Bounds from closed walks for the Hubbard model on the square bilayer at n = 1

Spin-½ electrons move on an infinite two-dimensional lattice with sites A and B in each cell. Each cell's bonds, with the far end's cell offset in brackets, are of two types:
  α: A–A(1,0), B–B(1,0), A–A(0,1), B–B(0,1)
  β (between the layers): A–B
Each site has five bonds.

  H = −Σ_bonds t T_ij + Σ_sites U d_i,

with T_ij = Σ_σ (c†_iσ c_jσ + h.c.), n_i = n_i↑ + n_i↓ and d_i = n_i↑ n_i↓. Here t = 1 and U = 4. There is n = 1 electron per site, and e is the ground-state energy per site. What do closed walks prove about e and ⟨d⟩?

Bounds are rounded outwards (lower ones down, upper ones up), and a tiny safety margin can shift even round values. Gaps come from the printed bounds.

The Langer–Mattis bound. The lattice is bipartite, so averaging over particle–hole conjugation makes every ⟨n_iσ⟩ = ½. Then b_iσ = (2n_i,−σ − 1)c_iσ has {b, b†} = 1 and ⟨{c, b†}⟩ = 0, so c and b obey Pauli's principle as two orbitals would. Since d = (c†b + b†c)/4 + n_σ/2, H is quadratic in them apart from U/4 per site, and a level ε of the hopping matrix gives the block [[ε, 0.5], [0.5, 0]] for each spin. Filling the negative levels gives
  e ≥ 1 − avg √(ε² + 1),
where avg is the mean over that matrix's spectrum. The Fermi sea in a staggered magnetic field ±Δ has ⟨d_i⟩ = ¼ − m_i², m_i being its staggered shift of ⟨n_i↑⟩. With |U|m² ≥ 2Δm − Δ²/|U|,
  e ≤ 1 + Δ²/4 − avg √(ε² + Δ²).

At wave vector k the levels solve ε² + (4 cos k₁ + 4 cos k₂)ε + 3 + 2 cos 2k₁ + 4 cos(k₁ + k₂) + 4 cos(k₁ − k₂) + 2 cos 2k₂ = 0. Let w count the walks of j steps to each site. Then Σw², averaged over the start, is M_2j = avg ε^2j.
  From A (and likewise B), by j:
    1: 1 on A(−1,0), A(0,−1), B, A(0,1), A(1,0). Σw² = 5.
    2: 5 on A; 2 on A(−1,−1), B(−1,0), A(−1,1), B(0,−1), B(0,1), A(1,−1), B(1,0), A(1,1); 1 on A(−2,0), A(0,−2), A(0,2), A(2,0). Σw² = 61.
    3: 13 on B; 12 on 4 sites; 6 on 4 sites; 3 on 12 sites; 1 on 4 sites. Σw² = 1001.
    4: 61 on A; 40 on 4 sites; 36 on 4 sites; 22 on 4 sites; 12 on 8 sites; 6 on 4 sites; 4 on 12 sites; 1 on 4 sites. Σw² = 18733.
    5: 221 on B; 195 on 4 sites; 140 on 4 sites; 90 on 4 sites; 80 on 8 sites; 35 on 4 sites; 30 on 4 sites; 20 on 8 sites; 10 on 8 sites; 5 on 12 sites; 1 on 4 sites. Σw² = 375745.
    6: 1001 on A; 786 on 4 sites; 690 on 4 sites; 480 on 4 sites; 360 on 8 sites; 210 on 4 sites; 170 on 4 sites; 150 on 8 sites; 60 on 8 sites; 51 on 4 sites; 30 on 8 sites; 20 on 4 sites; 15 on 8 sites; 6 on 12 sites; 1 on 4 sites. Σw² = 7858225.
So M_2 = 5, M_4 = 61, M_6 = 1001, M_8 = 18733, M_10 = 375745 and M_12 = 7858225.

In x = ε², the square root has negative even derivatives and positive odd ones. So Gauss's quadrature overestimates its mean, and Radau's, with an extra node at x = 0, underestimates it.
  One Gauss node, at M_2: e ≥ 1 − √(5 + 1) ≥ −1.4495.
  One Radau node, at M_4/M_2 = 12.2 with weight M_2²/M_4 = 25/61, and Δ = 1.5: 1 + 0.5625 − (36/61) × 1.5 − (25/61)√(12.2 + 2.25) gives e ≤ −0.8806.
More nodes are zeros of the orthogonal polynomials P_(j+1) = εP_j − a_j P_(j−1), with a_j = 5, 7.2, 107/15, 1945/321, 261220/41623, ≈6.2250. Numbers marked ≈ are rounded from exact fractions, which the later steps use. An equation with ≈ has rounded coefficients, and the nodes solve the exact one. Each sum is of weight × square root, and its bound is certified from unrounded values.
  Gauss, to M_6: 3x² − 58x + 107 = 0 at 2.06550 and 17.26784; 0.80697 × 1.75086 + 0.19303 × 4.27409 ≈ 2.23792, so e ≥ −1.2380.
  Radau, to M_8, Δ = 1.35: 107x² − 2717x + 11726 = 0 at 5.51251 and 19.88001; 0.39809 × 1.35000 + 0.48484 × 2.70832 + 0.11707 × 4.65860 ≈ 2.39591, so e ≤ −0.9402.
  Gauss, to M_10: 1167x³ − 36957x² + 269486x − 261220 = 0 at 1.14161, 9.18896 and 21.33781; 0.64260 × 1.46342 + 0.27655 × 3.19202 + 0.08085 × 4.72629 ≈ 2.20527, so e ≥ −1.2053.
  Radau, to M_12, Δ = 1.29: x³ − 37.893x² + 388.99x − 906.03 ≈ 0 at 3.29466, 12.37309 and 22.22566; 0.29974 × 1.29000 + 0.46885 × 2.22683 + 0.17132 × 3.74662 + 0.06009 × 4.88772 ≈ 2.36629, so e ≤ −0.9502.
Walks of 16 steps give −1.1976 ≤ e ≤ −0.9526, and of 24 steps give −1.1947 ≤ e ≤ −0.9534, and of 32 steps give −1.1944 ≤ e ≤ −0.9534, in <0.1 s. By Radau's rule the lower formula is at most −1.1942.

Anderson's bound instead spreads one cell of H − μN over equivalent terms of an operator h on the sites A01 A10 A11 B11 A12 A21, numbered from 1, and takes its lowest level over all particle numbers. Sites are named by position, so B10 is site B of cell (1,0). The best weights, at μ = 2, round to
  h = −4(T_13 + T_23 + T_35 + T_36)/4 − T_34 + 8 d_3 − 4 n_3.
With 0, 1, 2, … electrons the lowest levels are about 0.00, −5.00, −6.899, −6.899, −6.899, −6.899, −6.899, −6.899, −6.899, −6.899, −6.899, −5.00, 0.00. The proved minimum gives e ≥ [−6.8990 + 2 × 2]/2 = −1.4495.
Below, U varies, and the best bounds' gap is relative to |upper bound|.
U | Langer–Mattis | cluster | upper bound | gap
1 | −1.6271 | −2.0001 | −1.5749 | 3.3%
2 | −1.4534 | −1.7913 | −1.3378 | 8.6%
4 | −1.1944 | −1.4495 | −0.9534 | 25%
8 | −0.8673 | −1.0001 | −0.5693 | 52%
16 | −0.5425 | −0.5352 | −0.3042 | 76%
The cluster is better at U = 16. At large U the two formulas tend to −10/|U| and −5/|U|.

Thus, at U = 4, −1.1944 ≤ e ≤ −0.9534. The lower bound comes from walks of 32 steps, by a separate certificate that is not shown. Since e is concave in U with slope ⟨d⟩, the chord to U = 16 gives ⟨d⟩ ≥ (−0.5352 + 0.9534)/12 ≥ 0.034, and that to U = 0 gives ⟨d⟩ ≤ (−0.9534 + 1.8484)/4 ≤ 0.224. The bound −1.8484 at U = 0 is from the same Gauss rule. Uncertified, the lower formula's slope is 0.108, and a mean-field state with about the energy of the upper bound has 0.150.